Moment hierarchy for the transverse-field Ising antiferromagnet on the kagome lattice with fully connected hexagons, J = (1, 1, 0.5), h = 1.5

Spins 1/2 with Pauli matrices X, Y, Z sit on the infinite kagome lattice with fully connected hexagons. Its 2D cell has three sites (A1 to A3), and A2(0,−1) is A2 shifted by (0,−1) cells. Each cell's 15 bonds form three symmetry classes:
class 1, J₁ = 1: A1–A2, A1–A2(0,−1), A1–A3, A1–A3(1,−1), A2–A3, A2–A3(1,0) (making a connected net)
class 2, J₂ = 1: A1–A2(−1,0), A1–A2(1,−1), A1–A3(1,0), A1–A3(0,−1), A2–A3(0,1), A2–A3(1,−1) (second neighbours, making separate nets)
class 3, J₃ = 0.5: A1–A1(1,0), A2–A2(1,−1), A3–A3(0,1) (diameters of the hexagons, making chains)
H = Σ J ZᵢZⱼ − h Σ Xᵢ counts each bond once, with h = 1.5. Bound the ground-state energy per site, e.

Bounds and proved ranges are rounded outwards (lower ends down, upper ends up). Gaps and percentages come from the printed numbers.

Let z₁, z₂, z₃ be the means of ⟨ZZ⟩ over each class and x that of ⟨X⟩ over the sites. Then e = 2z₁ + 2z₂ + 0.5 z₃ − 1.5 x. Squares give a first bound. Products are symmetrized, so that anticommuting strings cancel, and a string outside H is bounded by ±1.
Call A1 site 0 and A2, A3, A2(0,−1), A3(1,−1), A2(−1,0), A3(1,0), A3(0,−1), A2(1,−1), A1(1,0), A1(−1,0) sites 1 to 10, with T₁ = Z₀Z₁+Z₀Z₂+Z₀Z₃+Z₀Z₄, T₂ = Z₀Z₅+Z₀Z₆+Z₀Z₇+Z₀Z₈, T₃ = Z₀Z₉+Z₀Z₁₀ and T₄ = X₀. For V = −1.71 − 0.26 T₁ − 0.28 T₂ − 0.08 T₃ + T₄,
  0 ≤ V² = 2.9241 + 0.8892 T₁ + 0.9576 T₂ + 0.2736 T₃ − 3.42 T₄ + 0.0676 T₁² + 0.1456 T₁T₂ + 0.0416 T₁T₃ − 0.52 T₁T₄ + 0.0784 T₂² + 0.0448 T₂T₃ − 0.56 T₂T₄ + 0.0064 T₃² − 0.16 T₃T₄ + T₄².
On average T₁ = 4z₁, T₂ = 4z₂, T₃ = 2z₃, T₄ = x, T₁² ≤ 8 + 4z₁ + 4z₂, T₁T₂ ≤ 8 + 4z₁ + 4z₃, T₁T₃ ≤ 4 + 4z₂, T₁T₄ = 0, T₂² ≤ 12 + 4z₂, T₂T₃ ≤ 4 + 4z₁, T₂T₄ = 0, T₃² ≤ 4, T₃T₄ = 0 and T₄² = 1, so 4.5888 z₁ + 4.5808 z₂ + 1.1296 z₃ − 3.42 x ≥ −6.9417.
Multiplying by 0.4358 gives e ≥ −3.0252 + R, with the remainder R = 0.00021 z₁ + 0.00369 z₂ + 0.00773 z₃ − 0.00957 x (rounded away from zero). Since z₁ ≥ −1, z₂ ≥ −1, z₃ ≥ −1 and x ≤ 1, R ≥ −0.0212. So e ≥ −3.0464.

Any state bounds e from above. These repeat a unit along the given cell vectors, perhaps with commuting or disjoint gates on top, so that interval arithmetic can evaluate them on the infinite lattice.
optimized unit | repeated by | e ≤
three unentangled spins | (1,0) (0,1) | −1.75 + 10⁻⁶
three spins with 15 commuting gates exp(−iθSᶻSᶻ), one a bond, in local axes | (1,0) (0,1) | −1.8481
one 15-site cluster | (2,−3) (1,1) | −1.8192
one 15-site cluster joined by three 4-site and one 3-site gate | (2,−3) (1,1) | −1.8509

The matrix ⟨P†Q⟩ over any list of operators is positive semidefinite in every state. A ground state averaged over symmetries keeps its energy, so entries can be equated under translations and 12 point operations, and many vanish or coincide by spin symmetries and time reversal. Optimizing over the remaining entries, or moments, is a semidefinite program, whose dual certificate is verified in interval arithmetic. The list is centred on A1, with 1 included, and reach is the sum of an operator's sites' distances from the centre, in bonds. For example, with A1, A2, A2(−1,0), A1(1,0) as sites 0 to 3, the matrix's real part includes
P \ Q | Z₀ | Z₁ | Z₂ | Z₃ | iY₀
Z₀ | 1 | z₁ | z₂ | z₃ | x
Z₁ | z₁ | 1 | ⟨Z₁Z₂⟩ | z₂ | 0
Z₂ | z₂ | ⟨Z₁Z₂⟩ | 1 | ⟨Z₂Z₃⟩ | 0
Z₃ | z₃ | z₂ | ⟨Z₂Z₃⟩ | 1 | 0
iY₀ | x | 0 | 0 | 0 | 1

rung | operators added (how many) | moments | e ≥ | relative gap to −1.8509 | uncertified z₁, z₂, z₃, x | seconds
1 | X, Y, Z to reach 1 (33); H's own bond strings to reach 1 (10) | 47 | −2.0129 | 8.8% | −0.31, −0.33, 0.52, 0.66 | <0.1
2 | X, Y, Z to reach 2 (123); H's own bond strings to reach 3 (78) | 426 | −1.9797 | 7.0% | −0.31, −0.33, 0.52, 0.64 | 0.4
3 | other Pauli strings on bonds to reach 1 (80) | 975 | −1.9268 | 4.1% | −0.23, −0.25, 0.31, 0.74 | 1
4 | X, Y, Z to reach 3 (267); other Pauli strings on bonds to reach 3 (624) | 5560 | −1.9075 | 3.1% | −0.22, −0.24, 0.28, 0.76 | 69

Starting from rung 3's −1.9268, each group of operators is either dropped or extended by one shell, and the extensions' gains were used to choose rung 4:
operators | e ≥ if dropped | next reach (how many) | moments | e ≥ if extended
X, Y, Z | −1.9769 | 3 (267) | 1570 | −1.9237
H's own bond strings | −1.9431 | 4 (158) | 1458 | −1.9248
other Pauli strings on bonds | −1.9797 | 2 (256) | 2174 | −1.9153
Dropping other Pauli strings on bonds costs most, 0.0529 or 70% of that rung's gap. Of the extensions that were run, that of other Pauli strings on bonds gains most, 0.0115 or 15% of that rung's gap.

Rung 4 raises the −3.0464 worked out above to −1.9075, with a separate certificate that isn't printed. So −1.9075 ≤ e ≤ −1.8509, which is 0.1009 to 0.1575 below the unentangled state's −1.75. Minimizing and maximizing a mean under rung 3 and e ≤ −1.8509 bounds it too.
symmetry-averaged mean | rung 4, uncertified | best trial state | proved range
z₁ | −0.218 | −0.208 | −0.318 to −0.066
z₂ | −0.236 | −0.215 | −0.323 to −0.089
z₃ | 0.278 | 0.285 | not run
x | 0.758 | 0.765 | 0.557 to 0.924
ZZ on A1–A1(0,1) (2 steps) | 0.307 | not run | −0.049 to 0.608
ZZ on A1–A2(1,0) (2 steps) | −0.115 | not run | −0.312 to 0.145
ZZ on A1–A1(1,−2) (3 steps) | 0.211 | not run | −0.561 to 0.733
ZZ on A1–A1(0,2) (3 steps) | 0.215 | not run | not run
ZZ on A1–A1(1,−3) (4 steps) | 0.201 | not run | not run

At other values of h, rung 3 and a state with commuting gates, its repeating unit and angles chosen afresh for each row, give these bounds, beside the rung's uncertified means:
h | e ≥ | e ≤ | relative gap | z₁ | z₂ | z₃ | x | ZZ on A1–A1(0,1)
0 | −1.1667 | −1.1666 | 0.0086% | −0.33 | −0.33 | 0.33 | 0.00 | 0.41
0.5 | −1.3021 | −1.2426 | 4.8% | −0.32 | −0.32 | 0.44 | 0.48 | 0.56
1 | −1.5828 | −1.5007 | 5.5% | −0.28 | −0.30 | 0.41 | 0.63 | 0.48
2 | −2.3281 | −2.2780 | 2.2% | −0.16 | −0.18 | 0.13 | 0.86 | 0.16
2.5 | −2.7750 | −2.7449 | 1.1% | −0.12 | −0.14 | 0.05 | 0.92 | 0.08
3.5 | −3.7132 | −3.6982 | 0.41% | −0.09 | −0.10 | 0.01 | 0.95 | 0.04